Quantum bond vibrations in an acyclic C₁₄H₁₆ skeleton

In a Su–Schrieffer–Heeger model without Coulomb terms, 14 π electrons in all, each of spin ½, move on 14 carbon atoms, bonded along 1–2–3–4–5–6–7–8–9–10, 7–12–13–14, 8–11. The one-electron matrix h has −t on each of the 13 bonds, and each t is the coordinate of its own untruncated oscillator, with the potential (t − 1)²/κ and the quantum ω. In units of an unstrained bond's hopping, κ = 0.4 and ω = 0.05. Enclose the ground energy E, counted from the free oscillators' zero-point energy.

Bounds are rounded outwards (lower ones down, upper ones up), and both terms of a bond's energy are rounded so as to lower it. The tables' gaps come from the printed numbers.

At t = 1, det(x + h) = x¹⁴ − 13x¹² + 64x¹⁰ − 151x⁸ + 177x⁶ − 96x⁴ + 20x² − 1. The occupied Hückel levels are −2.173, −1.780, −1.501, −1.300, −0.880, −0.563, −0.267, which before rounding give −16.931. A Lewis structure that doubles 1–2, 3–4, 5–6, 7–12, 8–11, 9–10, 13–14, at t = 1.4, gives E ≤ −7·2.4 = −16.8.

At any geometry the electrons' energy is at least −tr|X|, with X = h − μ, and tr|X| ≤ tr(A + XA⁻¹X)/2 for every matrix A > 0. That is quadratic in the t's, so H lies above a set of softened harmonic oscillators. For μ = 0 and a diagonal A, each atom adds −A/2. A bond gains −ct², with c the mean of 1/A on its two atoms, and its ground energy is −c/(1 − κc) + (ω/2)(√(1 − κc) − 1).
A = 1.8, as in McClelland's bound, gives E ≥ −14·0.9 − 13(0.7143 + 0.003) = −21.9249. Better, take A = 1.3 on the four atoms with one bond, 1.8 on the eight atoms with two bonds and 2.2 on the two atoms with three bonds:
three bonds of type 1–2: c = 155/234, 1 − κc = 86/117, energy −0.9012 − 0.0036
one bond of type 1–3: c = 175/286, 1 − κc = 108/143, energy −0.8102 − 0.0033
five bonds of type 2–2: c = 5/9, 1 − κc = 7/9, energy −0.7143 − 0.003
three bonds of type 2–3: c = 50/99, 1 − κc = 79/99, energy −0.633 − 0.0027
one bond of type 3–3: c = 5/11, 1 − κc = 9/11, energy −0.5556 − 0.0024
So E ≥ −(4·1.3 + 8·1.8 + 2·2.2)/2 − 3·0.9048 − 1·0.8135 − 5·0.7173 − 3·0.6357 − 1·0.558 = −21.5795.

From above, relaxing the bonds to t = 1 + κp, with p the bond order, moves the levels to −2.66, −2.24, −1.91, −1.66, −1.17, −0.81, −0.42, at an elastic cost of 2.435. From the unrounded levels, that determinant gives E ≤ −19.330, and mixing in states with one phonon and one electron–hole pair gives E ≤ −19.342 (20 ms). The unrounded levels' HOMO–LUMO gap goes from 0.535 to 0.844. The tables give upper minus lower bound relative to the upper bound's gain over Hückel, here 2.411. The choice A = |X|, with μ at the Fermi level, makes the inequality exact at one geometry. At the relaxed one its diagonal is 1.21, 1.73, 1.57, 1.63, 1.62, 1.58, 1.90, 1.97, 1.69, 1.27, 1.15, 1.51, 1.74, 1.19. The first two rows are worked above, and each later bound is a separate certificate with a full matrix A.
A | E ≥ | gap
a number | −21.9249 | 107%
by number of bonds | −21.5795 | 93%
|X| with every t ≈ 1.26 | −19.533 | 7.9%
|X| at the relaxed geometry | −19.394 | 2.2%
optimized (8 ms) | −19.394 | 2.2%

At the relaxed geometry the comparison potential touches the true one and is convex, so for classical nuclei that geometry is the global minimum (to 10⁻⁶ in energy). The optimized A leaves frequencies of 0.69, 0.71, 0.73, 0.75, 0.76, 0.79, 0.81, 0.84, 0.86, 0.87, 0.88, 0.89, 0.90 times ω. Against the determinant it loses 0.064, 0.65% of that in the potential's minimum and 99.35% in zero-point energy, while the phonon admixture gains 0.012. Uncertified:
bonds | Hückel p | relaxed t | mean t in the lower bound
1–2 | 0.86 | 1.36 | 1.36
2–3, 6–7 | 0.50 | 1.18 | 1.18
3–4 | 0.75 | 1.32 | 1.32
4–5 | 0.54 | 1.19 | 1.19
5–6 | 0.75 | 1.32 | 1.31
7–8 | 0.39 | 1.14 | 1.14
7–12 | 0.69 | 1.30 | 1.29
8–9 | 0.41 | 1.15 | 1.15
8–11 | 0.82 | 1.34 | 1.34
9–10 | 0.91 | 1.37 | 1.37
12–13 | 0.52 | 1.19 | 1.19
13–14 | 0.85 | 1.35 | 1.35

one change | range of relaxed t | E ≥, relaxed A | E ≥, optimized A | E ≤ | gap
ω = 0.03 | as above | −19.369 | −19.369 | −19.337 | 1.3%
ω = 0.3 | as above | −19.711 | −19.698 | −19.396 | 12%
ω = 0.5 | as above | −19.965 | −19.930 | −19.431 | 20%
ω = 1 | as above | −20.600 | −20.478 | −19.502 | 38%
κ = 0.1 | 1.04 to 1.09 | −17.543 | −17.543 | −17.527 | 2.7%
κ = 0.2 | 1.07 to 1.18 | −18.157 | −18.157 | −18.128 | 2.4%
κ = 0.3 | 1.11 to 1.28 | −18.774 | −18.774 | −18.733 | 2.3%
κ = 1.2 | 1.35 to 2.15 | −24.463 | −24.463 | −24.354 | 1.5%
κ = 1.5 | 1.40 to 2.44 | −26.412 | −26.411 | −26.290 | 1.3%